A waveguide of width 3 with two bulges

x | 0 | 6 | 8 | 11 | 15 | 16 | 18 | 21 | 27 | 29 | 33 | 36
ceiling | 3 | 2 | 1 | 1 | 3 | 3 | 5 | 3 | 2 | 5 | 4 | 3
floor | 0 | −1 | −2 | −1 | 0 | 1 | 0 | −1 | 0 | 1 | 0 | 0

Two hard walls run straight between these heights, and level beyond them. Bound the eigenvalues λₙ of −∇² below the continuum.

Bounds are rounded outwards (lower ones down, upper ones up), and all levels with the potential V are rounded down. Gaps and percentages come from the printed numbers.

The continuum's edge is π²/9 = 1.096623. A cross-section of width w costs at least V = π²/w², so the lowest level of −f″ + Vf is a lower bound. Trial states f(x) times the local transverse ground state instead see W = V + (π²(a² + ab + b²)/3 + (a − b)²/4)/w², where a and b are the floor's and ceiling's slopes. So every level of −f″ + Wf is an upper bound (Born–Huang).

x | w | a, b | Ww²
0 to 6 | 3 | −1/6, −1/6 | 37π²/36 = 10.14
6 to 8 | 3 | −1/2, −1/2 | 5π²/4 = 12.34
8 to 11 | 3 to 2 | 1/3, 0 | 28π²/27 + 1/36 = 10.26
11 to 15 | 2 to 3 | 1/4, 1/2 | 55π²/48 + 1/64 = 11.32
15 to 16 | 3 to 2 | 1, 0 | 4π²/3 + 1/4 = 13.41
16 to 18 | 2 to 5 | −1/2, 1 | 5π²/4 + 9/16 = 12.90
18 to 21 | 5 to 4 | −1/3, −2/3 | 34π²/27 + 1/36 = 12.46
21 to 27 | 4 to 2 | 1/6, −1/6 | 109π²/108 + 1/36 = 9.989
27 to 29 | 2 to 4 | 1/2, 3/2 | 25π²/12 + 1/4 = 20.81
29 to 33 | 4 | −1/4, −1/4 | 17π²/16 = 10.49
33 to 36 | 4 to 3 | 0, −1/3 | 28π²/27 + 1/36 = 10.26

At the energy edge − κ², the solution that decays on the left starts with f′/f = κ. By Sturm, a level lies lower exactly if f has a node or ends with f′/f < −κ. In unit steps, integrate with each step's least V at κ = 0.71, and with its largest W at κ = 0.5. The integration carries unrounded values.

to x | w there | least V | f′/f | largest W | f′/f
1 | 3 | 1.097 | 0.710 | 1.127 | 0.519
2 | 3 | 1.097 | 0.710 | 1.127 | 0.526
3 | 3 | 1.097 | 0.710 | 1.127 | 0.528
4 | 3 | 1.097 | 0.710 | 1.127 | 0.529
5 | 3 | 1.097 | 0.710 | 1.127 | 0.529
6 | 3 | 1.097 | 0.710 | 1.127 | 0.530
7 | 3 | 1.097 | 0.710 | 1.371 | 0.673
8 | 3 | 1.097 | 0.710 | 1.371 | 0.712
9 | 8/3 | 1.097 | 0.710 | 1.443 | 0.759
10 | 7/3 | 1.388 | 0.858 | 1.885 | 0.981
11 | 2 | 1.813 | 1.075 | 2.566 | 1.284
12 | 9/4 | 1.950 | 1.156 | 2.831 | 1.401
13 | 5/2 | 1.579 | 1.014 | 2.237 | 1.198
14 | 11/4 | 1.305 | 0.873 | 1.812 | 1.010
15 | 3 | 1.097 | 0.746 | 1.497 | 0.844
16 | 2 | 1.097 | 0.719 | 3.352 | 1.543
17 | 7/2 | 0.806 | 0.549 | 3.225 | 1.542
18 | 5 | 0.395 | 0.212 | 1.053 | 0.710
19 | 14/3 | 0.395 | 0.0003 | 0.572 | 0.228
20 | 13/3 | 0.453 | −0.146 | 0.663 | 0.027
21 | 4 | 0.526 | −0.252 | 0.779 | −0.042
22 | 11/3 | 0.617 | −0.304 | 0.743 | −0.156
23 | 10/3 | 0.734 | −0.237 | 0.899 | −0.124
24 | 3 | 0.888 | 0.042 | 1.110 | 0.134
25 | 8/3 | 1.097 | 0.459 | 1.405 | 0.545
26 | 7/3 | 1.388 | 0.801 | 1.835 | 0.918
27 | 2 | 1.813 | 1.067 | 2.497 | 1.252
28 | 3 | 1.097 | 0.782 | 5.203 | 2.071
29 | 4 | 0.617 | 0.454 | 2.312 | 1.268
30 | 4 | 0.617 | 0.330 | 0.655 | 0.452
31 | 4 | 0.617 | 0.267 | 0.655 | 0.167
32 | 4 | 0.617 | 0.230 | 0.655 | −0.032
33 | 4 | 0.617 | 0.207 | 0.655 | −0.245
34 | 11/3 | 0.617 | 0.192 | 0.763 | −0.442
35 | 10/3 | 0.734 | 0.276 | 0.924 | −0.644
36 | 3 | 0.888 | 0.436 | 1.140 | −0.911

The first ends above −0.71 with no node, so no level is below 0.5925. The second ends below −0.5, so λ₁ ≤ 0.8467. These and finer steps give these levels, where with V only the first is a bound:

step | levels with V | with W
1 | 0.6036, 0.7218, 0.9613, 0.9943 | 0.8421, 0.8860
1/4 | 0.6574, 0.7413, 1.0410, 1.0631 | 0.8121, 0.8167
1/32 | 0.6742, 0.7476, 1.0557, 1.09189 | 0.7931, 0.8104

Cutting off a lead 1.5 widths down with a Robin wall of coefficient κ leaves a tail that costs at least its threshold minus κ². So λₙ is at least the smaller of that and the cut region's n-th level, which finite elements bound by Lehmann–Goerisch. The same functions, with tails that decay at the rate κ, give upper bounds. Binding is the edge minus the upper bound.

n | κ | lower | upper | binding/edge | gap/binding
1 | 0.5833 | 0.756283 | 0.756285 | 31.0% | 0.00059%
2 | 0.5469 | 0.797432 | 0.797433 | 27.3% | 0.00033%
3 | 0.01657 | 1.096343 | 1.096348 | 0.025% | 1.8%

Neumann cuts at x = 0 and 36 leave level 4 at or above 1.124, so exactly three levels lie below the edge. Of the binding energies of the first two, in steps of 1/32, V gives 124% and 117%, and W gives 89% and 96%. The stepped V also has one spurious level.